A bulk exciton with Rashba coupling in both bands

In effective atomic units, H = ½p² + ½(σ_xp_y − σ_yp_x) − 0.4(τ_xp_y − τ_yp_x) − 1/r describes the relative motion at zero total momentum, with Pauli matrices σ and τ for the two carriers and no exchange. Enclose E, the lowest level with J_z = L_z + (σ_z + τ_z)/2 = 1 and even parity in z, in the 3D continuum.

Bounds are rounded outwards (lower ones down, upper ones up). Gaps and percentages come from the printed numbers.

Without the attraction, H₀ has the lowest band ½p² − √((0.9p_y)² + (0.9p_x)²). Its minimum is at |p| = 0.9, where the energy is E₀ = −0.9²/2 = −0.405.

Absorbing the coupling into a matrix gauge field costs at most (0.81 + 0.81)/2, so the diamagnetic inequality gives E ≥ −0.5 − 0.81 = −1.31. Giving 0.26p² to the attraction puts its lowest level in this sector, n = 1, at −0.5/0.52. Then the band of H₀ − 0.26p² starts at −0.9²/0.96 = −0.84375. Together, E ≥ −1.8053. From above, the trial function e^(−λr) with nℓ, m, spin = 1s, 0, ↑↑ has ⟨H⟩ = 0.5λ² − λ, and λ = 1 gives E ≤ −0.5.

To prove E ≥ ε, show that H − ε has no negative eigenvalue. For a share t of the kinetic energy, write H − ε = [t(p² + λ²)/2 − 1/r] + W. The bracket is diagonal in the Sturmians, which are Coulomb functions with the common exponent λ and ⟨1/r⟩ = 1. Its entries are tλn − 1, with n = radial nodes + ℓ + 1, so only the first few are negative. If W ≥ 0, then W ≥ WP(PWP)⁻¹PW for any projector P (Aronszajn), and with P on a few Sturmians that leaves a finite matrix. For one function φ, with w = ⟨s, Wφ⟩ on each Sturmian s, the determinant changes sign, so that one negative eigenvalue is lifted, if ⟨φ, Wφ⟩ + Σw²/(tλn − 1) < 0. Sturmians left out of a table have w = 0.

Take t = 0.43, λ = 1.5 and ε = −1.21. Then the band of H₀ − 0.215p² starts at −0.9²/1.14 = −27/38. That is at least ε + tλ²/2 = −0.72625, so W ≥ 0. For the single Sturmian φ with nℓ, m, spin = 1s, 0, ↑↑,
  Wφ = [0.855/r + 0.085 + ½(σ_xp_y − σ_yp_x) − 0.4(τ_xp_y − τ_yp_x)]φ.
The table has each operator's element between s and φ at λ = 1. By scaling, w is their sum with the weights 0.085/1.5 ≈ 0.056667, 0.5 and −0.4, plus 0.855 for s = φ.
s (nℓ, m, spin) | overlap | σ_xp_y − σ_yp_x | τ_xp_y − τ_yp_x | w | tλn − 1 | w²/(tλn − 1)
1s, 0, ↑↑ | 1 | 0 | 0 | 0.9117 | −0.355 | −2.341
2s, 0, ↑↑ | −√2/2 | 0 | 0 | −0.04007 | 0.29 | 0.0055
2p, 1, ↑↓ | 0 | 0 | −1 | 0.4000 | 0.29 | 0.5517
2p, 1, ↓↑ | 0 | −1 | 0 | −0.5000 | 0.29 | 0.8621
The last column and ⟨φ, Wφ⟩ = 0.9117 add up to −0.010 < 0. That lifts the bracket's only negative entry, so E ≥ −1.21.

A mixture φ = Σ c·s does better, at t = 0.41, λ = 1.3 and ε = −1.049. Then the band of H₀ − 0.205p² starts at −0.9²/1.18 = −81/118. That covers ε + tλ²/2 = −0.70255. With ⟨X⟩ for ⟨s, Xφ⟩ at λ = 1.3,
  w = ⟨s, Wφ⟩ = 0.767·n·c + 0.204⟨1⟩ + 0.5⟨σ_xp_y − σ_yp_x⟩ − 0.4⟨τ_xp_y − τ_yp_x⟩.
s (nℓ, m, spin) | c | ⟨1⟩ | ⟨σ_xp_y − σ_yp_x⟩ | ⟨τ_xp_y − τ_yp_x⟩ | w | tλn − 1 | w²/(tλn − 1)
1s, 0, ↑↑ | 20 | 14.841 | −5.0000 | 4.0000 | 14.268 | −0.467 | −435.92
2s, 0, ↑↑ | 1 | −9.3401 | 0 | 0 | −0.37138 | 0.066 | 2.09
2p, 1, ↑↓ | −4 | −6.1538 | 0 | −20.000 | 0.60862 | 0.066 | 5.6124
2p, 1, ↓↑ | 5 | 7.6923 | −20.000 | 0 | −0.76077 | 0.066 | 8.7693
3s, 0, ↑↑ | 0 | −0.94211 | 2.8868 | −2.3094 | 2.1750 | 0.599 | 7.8975
3p, 1, ↑↓ | 0 | 3.0769 | 0 | −1.4142 | 1.1934 | 0.599 | 2.38
3p, 1, ↓↑ | 0 | −3.8462 | −1.4142 | 0 | −1.4917 | 0.599 | 3.7148
3d, 2, ↓↓ | 0 | 0 | 8.0000 | −10.000 | 8.0000 | 0.599 | 106.84
3d, 0, ↑↑ | 0 | 0 | −4.0825 | 3.2660 | −3.3477 | 0.599 | 18.710
Here Σ cw = 278.8 and the last column sums to −279.9. Their total is negative, so E ≥ −1.049.

Now P takes all Sturmians with n ≤ N. The upper bound is Rayleigh–Ritz's in the same shells, with its own λ, and both are checked in interval arithmetic.
N | functions | λ | t | lower | upper | gap/binding | seconds, given λ
1 | 1 | 1.5 | 0.43 | −1.21 | −0.50 | 1.3 | 0.008
2 | 4 | 1.4 | 0.385 | −1.037 | −0.80 | 0.42 | 0.009
3 | 9 | 1.4 | 0.356 | −0.980 | −0.940 | 0.072 | 0.009
5 | 25 | 1.4 | 0.349 | −0.96420 | −0.96266 | 0.0028 | 0.01
7 | 49 | 1.4 | 0.348 | −0.963646 | −0.963595 | 9.1e-5 | 0.02
10 | 100 | 1.4 | 0.348 | −0.96362837 | −0.96362812 | 4.5e-7 | 0.03
The binding energy obeys 0.55862812 ≤ E₀ − E ≤ 0.55862837, and relative gaps use its lower end. The earlier lower bounds fall short of the best upper one by 62% (diamagnetic inequality), 151% (shared kinetic energy), 44% (one-function projection) and 15% (mixture).

Perturbation theory from −1/2 adds −0.41 (ℓ = 1) at second order. Its total, −0.9100, is above the best upper bound by 9.6% of the binding energy.

Keeping only the lowest angular momenta, at N = 7 and the same λ, with t searched afresh:
max ℓ | its weight in ψ at N = 10 (uncertified) | lower | upper
0 | 0.4918 | −1.21 | −0.49
1 | 0.3624 | −1.039 | −0.81
2 | 0.1289 | −0.978 | −0.949
3 | 0.0135 | −0.9661 | −0.9602
4 | 0.0030 | −0.96399 | −0.96313

The best Ritz function's moments (uncertified), with the first trial's in brackets, are ⟨1/r⟩ ≈ 0.983 (1.00), ⟨r⟩ ≈ 1.50 (1.50), ⟨σ_xp_y − σ_yp_x⟩ ≈ −1.06 (0), ⟨τ_xp_y − τ_yp_x⟩ ≈ 1.03 (0), ⟨σ_z⟩ ≈ 0.386 (1.00) and ⟨σ·τ⟩ ≈ −0.502 (1.00).

Varying a factor on the coupling:
factor | E₀ | binding at least | at most
0.3 | −0.03645 | 0.50156 | 0.50157
0.7 | −0.1985 | 0.52340 | 0.52341
1 | −0.405 | 0.55862 | 0.55863
1.4 | −0.7938 | 0.61572 | 0.61575

The sector's lowest level of H + g(σ_xp_y − σ_yp_x) is concave in g, and its slope is the mean ⟨σ_xp_y − σ_yp_x⟩. So the chords between lower bounds at ±g and E ≤ −0.96362812 enclose that mean.
g | lower at g | lower at −g | mean ≥ | ≤
0.1 | −1.07553639 | −0.86349088 | −1.12 | −1.00
0.01 | −0.97431000 | −0.95306383 | −1.069 | −1.056
0.002 | −0.96575539 | −0.96150608 | −1.0637 | −1.0610